Choosing moments to bound the energy of a six-site cluster with 11 bonds in the Hubbard model

The six sites have one orbital each, and the 11 bonds are 1–2–3–4–5–6, 1–4, 1–5, 1–6, 2–4, 2–5 and 3–5. The Hamiltonian is H = −t Σ hᵢⱼ + U Σ nᵢ↑nᵢ↓, where hᵢⱼ = Σσ (c†ᵢσ cⱼσ + h.c.) hops along a bond. Here t = 1 and U = 8, so energies are in units of t.

E₀ is the lowest energy of this finite lattice model with six electrons. Which of 10 families of constraints raise a lower bound on it most?

Bounds are rounded outwards (lower ones down, upper ones up), and in the table of candidates, shares between 1.5% and 2% are rounded down. Unless stated otherwise, gaps and percentages come from the printed numbers.

The one-electron levels are −3.859, −0.779, 0.379, 1, 1.476 and 1.783, so six free electrons close a shell below a gap of 0.621, at a total of −8.52. With the interaction, the best determinant found, which breaks spin symmetry with |n↑ − n↓| up to 0.94, gives E₀ ≤ −1.890, and a Lanczos vector of spin 0 over 400 determinants gives E₀ ≤ −2.357. Their difference, 0.467, serves as the correlation energy.

A ground state makes the matrix ⟨A†B⟩ positive semidefinite for A, B in any list of operators, and has ⟨A†(Σnᵢ − 6)⟩ = 0, so the least ⟨H⟩ under these conditions is a lower bound. The first list has 1, cᵢσ, nᵢ, nᵢ↑nᵢ↓, cᵢ↑cᵢ↓, the spins Sᵢ and their adjoints. Averaging over spin rotations and the symmetry (2↔4) leaves 86 unknown moments, and the bound is −8.035. No state has the optimal moments found. They make site 5 empty, single and double with probabilities p₀ = 0.000, p₁ = 1.000 and p₂ = 0.000, for which Cauchy–Schwarz limits √(⟨h₁₅⟩² + ⟨h₂₅⟩² + ⟨h₃₅⟩² + ⟨h₄₅⟩² + ⟨h₅₆⟩²) to √(8p₁)(√p₀ + √p₂) = 0.00, yet they have √(0.430² + 0.189² + 1.112² + 0.189² + 1.346²) = 1.82.

At site 3 the equations of motion are
  [c₃↑, H] = −c₂↑ − c₄↑ − c₅↑ + 8n₃↓c₃↑,
  [n₃↓c₃↑, H] = 8n₃↓c₃↑ − (n₃↓c₂↑ − S⁻₃c₂↓ + c†₂↓c₃↑c₃↓) − (n₃↓c₄↑ − S⁻₃c₄↓ + c†₄↓c₃↑c₃↓) − (n₃↓c₅↑ − S⁻₃c₅↓ + c†₅↓c₃↑c₃↓).
They suggest some of these 10 candidates, each taken together with adjoints, spin-rotated images and i ↔ j:
- Hubbard operators: nᵢ↓cᵢ↑ on the 6 sites
- bond hops: c†ᵢσ cⱼσ′ on the 11 bonds
- spin-dressed electrons: Sᶻᵢcⱼ↑ + S⁻ᵢcⱼ↓ on the 11 bonds
- charge-dressed electrons: nᵢcⱼ↑ on the 11 bonds
- pair-dressed holes: c†ⱼ↓cᵢ↑cᵢ↓ on the 11 bonds
- spin-3/2 operators: S⁺ᵢcⱼ↓ on the 11 bonds
- distant spin dressings: Sᶻᵢcₖ↑ + S⁻ᵢcₖ↓ on the 4 pairs i, k two bonds apart
- two-site density matrices: ρ ⪰ 0 on the 11 bonds
- three-site density matrices: ρ ⪰ 0 on the 16 connected triples
- stationarity conditions: ⟨[H, A†B]⟩ = 0, true of any eigenstate, for A and B of the form cᵢ↑ or nᵢ↓cᵢ↑

Each round tries every candidate left. The table gives the share of the remaining gap that it closes, and the best is kept. A row ends when its family is kept. We stop after six rounds. Figures for sets whose bounds aren't printed use unrounded values.

candidate | round 1 | round 2 | round 3 | round 4 | round 5 | round 6
Hubbard operators | 75% | 11% | 35%
bond hops | 82%
spin-dressed electrons | 0% | 26% | 33% | 55%
charge-dressed electrons | 65% | 6% | 0.4% | 5% | 14% | 13%
pair-dressed holes | 40% | 7% | 0% | 6% | 19% | 22%
spin-3/2 operators | 0% | 1.6% | <0.1% | <0.1% | 2% | 3%
distant spin dressings | 0% | 0.4% | <0.1% | 6% | 36%
two-site density matrices | 44% | 5% | 0% | 0% | 0% | 0%
three-site density matrices | 76% | 51%
stationarity conditions | 0% | 1% | 10% | 8% | 3% | 5%

round | added | moments | largest block | seconds for the kept set | E₀ ≥ | gap/correlation energy
1 | bond hops | 252 | 25 | 0.07 | −3.375 | 218%
2 | three-site density matrices | 834 | 25 | 0.7 | −2.858 | 107%
3 | Hubbard operators | 834 | 25 | 0.7 | −2.684 | 70%
4 | spin-dressed electrons | 892 | 25 | 0.9 | −2.505 | 32%
5 | distant spin dressings | 963 | 31 | 0.9 | −2.452 | 20%
6 | pair-dressed holes | 1111 | 46 | 1.3 | −2.431 | 16%

The spin-dressed electrons work together with the bond hops: they raise the bound by under 0.001 in round 1, but by 0.263 in round 2. Once the bond hops are in, the gain from three-site density matrices falls from 4.293 to 0.517. Leaving one family out of the final set multiplies its gap by 1.01 (bond hops), 1.29 (three-site density matrices), 3.9 (Hubbard operators), 3.8 (spin-dressed electrons), 1.61 (distant spin dressings) and 1.28 (pair-dressed holes).

Here are some uncertified moments of the optima found, beside the symmetry-averaged trial state's. Some spin correlations are left out.

moment | round 1 | round 2 | round 6 | trial state
⟨n₁⟩ | 0.991 | 0.999 | 1.003 | 1.002
⟨n₂⟩ | 1.009 | 1.002 | 0.997 | 1.000
⟨n₃⟩ | 0.992 | 0.993 | 0.993 | 0.985
⟨n₅⟩ | 0.995 | 1.004 | 1.015 | 1.020
⟨n₆⟩ | 1.003 | 1.001 | 0.994 | 0.992
⟨n₁↑n₁↓⟩ | 0.050 | 0.051 | 0.047 | 0.041
⟨n₂↑n₂↓⟩ | 0.042 | 0.045 | 0.041 | 0.039
⟨n₃↑n₃↓⟩ | 0.050 | 0.043 | 0.037 | 0.029
⟨n₅↑n₅↓⟩ | 0.043 | 0.051 | 0.054 | 0.051
⟨n₆↑n₆↓⟩ | 0.049 | 0.045 | 0.035 | 0.030
⟨h₁₂⟩ | 0.636 | 0.549 | 0.444 | 0.496
⟨h₁₅⟩ | 0.337 | 0.195 | 0.138 | 0.051
⟨h₁₆⟩ | 0.645 | 0.672 | 0.596 | 0.447
⟨h₂₃⟩ | 0.566 | 0.557 | 0.461 | 0.589
⟨h₂₄⟩ | 0.228 | 0.222 | 0.337 | 0.0004
⟨S₁·S₂⟩ | – | −0.276 | −0.240 | −0.386
⟨S₁·S₅⟩ | – | 0.077 | 0.118 | 0.187
⟨S₁·S₆⟩ | – | −0.387 | −0.365 | −0.302
⟨S₂·S₃⟩ | – | −0.286 | −0.259 | −0.444

The mean occupations per one-electron orbital, each rounded on its own, are:

level | round 1 | round 2 | round 6 | trial state
−3.859 | 1.696 | 1.783 | 1.679 | 1.665
−0.779 | 1.587 | 1.366 | 1.332 | 1.252
0.379 | 1.280 | 0.968 | 1.022 | 0.895
1.000 | 0.895 | 0.890 | 0.829 | 1.000
1.476 | 0.446 | 0.625 | 0.652 | 0.770
1.783 | 0.096 | 0.367 | 0.487 | 0.419

With the multipliers checked in interval arithmetic, the families kept give −2.431 ≤ E₀ ≤ −2.357. For other values of U, here is the bracket with the first list and Hubbard operators, and the share of it that one more family closes.

U | −8 | −2 | 1 | 2 | 4 | 16
E₀ ≤ | −26.984 | −12.251 | −7.018 | −5.767 | −3.959 | −1.304
E₀ ≥ | −27.872 | −12.547 | −7.184 | −6.340 | −5.175 | −2.397
bond hops | 37% | 45% | 58% | 46% | 34% | 41%
spin-dressed electrons | 21% | 50% | 84% | 79% | 70% | 90%
charge-dressed electrons | 73% | 64% | 48% | 25% | 18% | 18%
pair-dressed holes | 29% | 34% | 25% | 17% | 9% | 7%
spin-3/2 operators | 0% | 0% | 0% | 0% | 0% | 0%
distant spin dressings | 1% | 13% | 24% | 16% | 12% | 8%
two-site density matrices | 29% | 19% | 14% | 15% | 14% | 32%
three-site density matrices | 77% | 61% | 59% | 64% | 58% | 73%
stationarity conditions | 1% | 1% | 1% | <0.1% | 0% | 0%